Bounds on the spin states of ions of spin 1/2 and 3/2 joined by a ligand at 95°

The cluster has six orbitals and eight electrons, with model parameters in eV:
- ion A: orbital d₁ at ε = −1; U = 4
- ligand L: orbitals x and y at ε = −8; U = 4, J = 0.8
- ion B: orbitals d₁, d₂ and d₃ at ε = −5.8; U = 4, J = 0.8
Each atom has Σ εᵢnᵢ + U Σ nᵢ↑nᵢ↓, plus Kanamori's (U − 5J/2)nᵢnⱼ − 2J Sᵢ·Sⱼ + J(c†ᵢ↑c†ᵢ↓cⱼ↓cⱼ↑ + h.c.) for each pair of its orbitals. The hopping −t Σσ (c†ᵢσ cⱼσ + h.c.) has t = 0.44 for A(d₁)–L(x); t = −0.44 for B(d₁)–L(x); t = 0.41 for A(d₁)–L(y) and B(d₁)–L(y); t = 0.1 for A(d₁)–B(d₁).

E(S) is this finite model's lowest energy with total spin S, measured from −29.6 eV, the rounded minimum without hopping. Which spin is lowest, and how much of the Hilbert space does a proof need?

Bounds are rounded outwards (lower ones down, upper ones up, after a tiny safety margin that can shift even round values). Unless stated otherwise, differences and percentages come from the printed numbers.

Write n(s) for an atom with n electrons and spin s. The atomic multiplets used below are
- A: 0(0) at 0; 1(1/2) at −1; 2(0) at 2
- L: 2(1) at −14.4; 2(0) at −12.8 and −11.2; 3(1/2) at −16; 4(0) at −16
- B: 2(1) at −10; 3(3/2) at −12.6; 3(1/2) at −10.2; 4(1) at −9.6; 4(0) at −8

Sort the states of spin S into classes by the multiplet on each atom. If a state's parts have lengths xₖ, then ⟨H⟩ ≥ Σ fₖxₖ² − 2Σ τₖₗxₖxₗ, where fₖ is class k's atomic energy and τₖₗ, for l < k, is the norm of the hopping between two classes. So this comparison matrix's lowest eigenvalue bounds E(S) from below. H also conserves the parity of the electron count in each of {A(d₁), L(x), L(y), B(d₁)}, B(d₂) and B(d₃), so each parity sector can have its own matrix, and E(S) is at least the least of their bounds. Numerically a lowest state lies in (even, odd, odd) for S = 1 and 2. There the matrix has 12 classes for S = 1 and four classes for S = 2.

class | A L B | f | τ to earlier rows, S = 1 | τ to earlier rows, S = 2 | x² at the bound, S = 1 | true weight
1 | 1(1/2) 4(0) 3(3/2) | 0 | – | – | 0.898 | 0.930
2 | 1(1/2) 4(0) 3(1/2) | 2.4 | – | no such state | 0.003 | <10⁻⁵
3 | 1(1/2) 3(1/2) 4(1) | 3 | 0.601 to 1, 0.601 to 2 | 0.601 to 1 | 0.050 | 0.034
4 | 2(0) 3(1/2) 3(3/2) | 3 | 0.601 to 1, 0.100 to 3 | 0.601 to 1, 0.100 to 3 | 0.040 | 0.034
5 | 0(0) 4(0) 4(1) | 4 | 0.115 to 1, 0.0817 to 2, 0.851 to 3 | no such state | 0.005 | 0.001
6 | 1(1/2) 3(1/2) 4(0) | 4.6 | 0.601 to 2 | no such state | 0.00006 | <10⁻⁵
7 | 2(0) 3(1/2) 3(1/2) | 5.4 | 0.601 to 2, 0.100 to 3, 0.100 to 6 | no such state | 0.0004 | 0.00003
8 | 2(0) 4(0) 2(1) | 5.6 | 0.115 to 1, 0.0817 to 2, 0.694 to 4, 0.491 to 7 | no such state | 0.002 | 0.0005
9 | 2(0) 2(1) 4(1) | 7.6 | 0.601 to 3, 0.347 to 4, 0.491 to 7 | 0.601 to 3, 0.601 to 4 | 0.0007 | 0.0003
10 | 2(0) 2(0) 4(1) | 9.2 | 0.601 to 3, 0.491 to 4, 0.347 to 7 | no such state | 0.0006 | 0.0004
11 | 2(0) 2(1) 4(0) | 9.2 | 0.601 to 6, 0.601 to 7 | no such state | <10⁻⁵ | <10⁻⁵
12 | 2(0) 2(0) 4(1) | 10.8 | 0.601 to 3, 0.491 to 4, 0.347 to 7 | no such state | 0.0005 | <10⁻⁵

With their entries unrounded, the matrices' lowest eigenvalues are at least −0.2825 and −0.2376. Next, keep all states below a cut in f. Alone they give an upper bound. Keeping their coupling to the rest, whose own block is replaced by floors from its comparison matrix, gives a lower bound. For S = 1 the cuts keep 1, 6, 49 and 83 of 105 states. The last row is a verified diagonalization, and the others took 0.2 s in all.

method | E(1) | E(2)
classes by charge alone | ≥ −0.4091 | ≥ −0.2391
classes by multiplet | ≥ −0.2940 | ≥ −0.2391
classes by multiplet and parity | ≥ −0.2825 | ≥ −0.2376
cut at 1 eV | [−0.283, 0.001] | [−0.238, 0.001]
cut at 3 eV | [−0.283, 0.001] | [−0.238, 0.001]
cut at 6 eV | [−0.2368, −0.2312] | [−0.2303, −0.2240]
cut at 10 eV | [−0.2368, −0.2366] | [−0.2303, −0.2302]
all states | [−0.23675, −0.23674] | [−0.23025, −0.23024]

For S = 1 the multiplet bound in the sector shown misses the last row's upper end by 0.04576 eV, or 19% of |E(1)|, which measures the gain from hopping. Making the true state's couplings between classes all negative accounts for <0.1% of the unrounded slack; that part is interference around loops of classes. The ground state is a triplet, as the same diagonalization puts the spins not shown at or above 1.899 eV, and the quintet is 6.49 to 6.51 meV higher. Given its upper bound, the rows down to the cut at 6 eV already exclude the other spin shown.

With every hopping scaled, the bound by multiplet and parity and a numerical eigenvector give these brackets.

factor | E(1) | E(2) | width/|E(1)|
0.25 | [−0.01585, −0.01539] | [−0.01516, −0.01501] | 3.0%
0.5 | [−0.0655, −0.0610] | [−0.0606, −0.0595] | 7.4%
1.5 | [−0.686, −0.508] | [−0.515, −0.493] | 35%
2 | [−1.283, −0.854] | [−0.870, −0.829] | 50%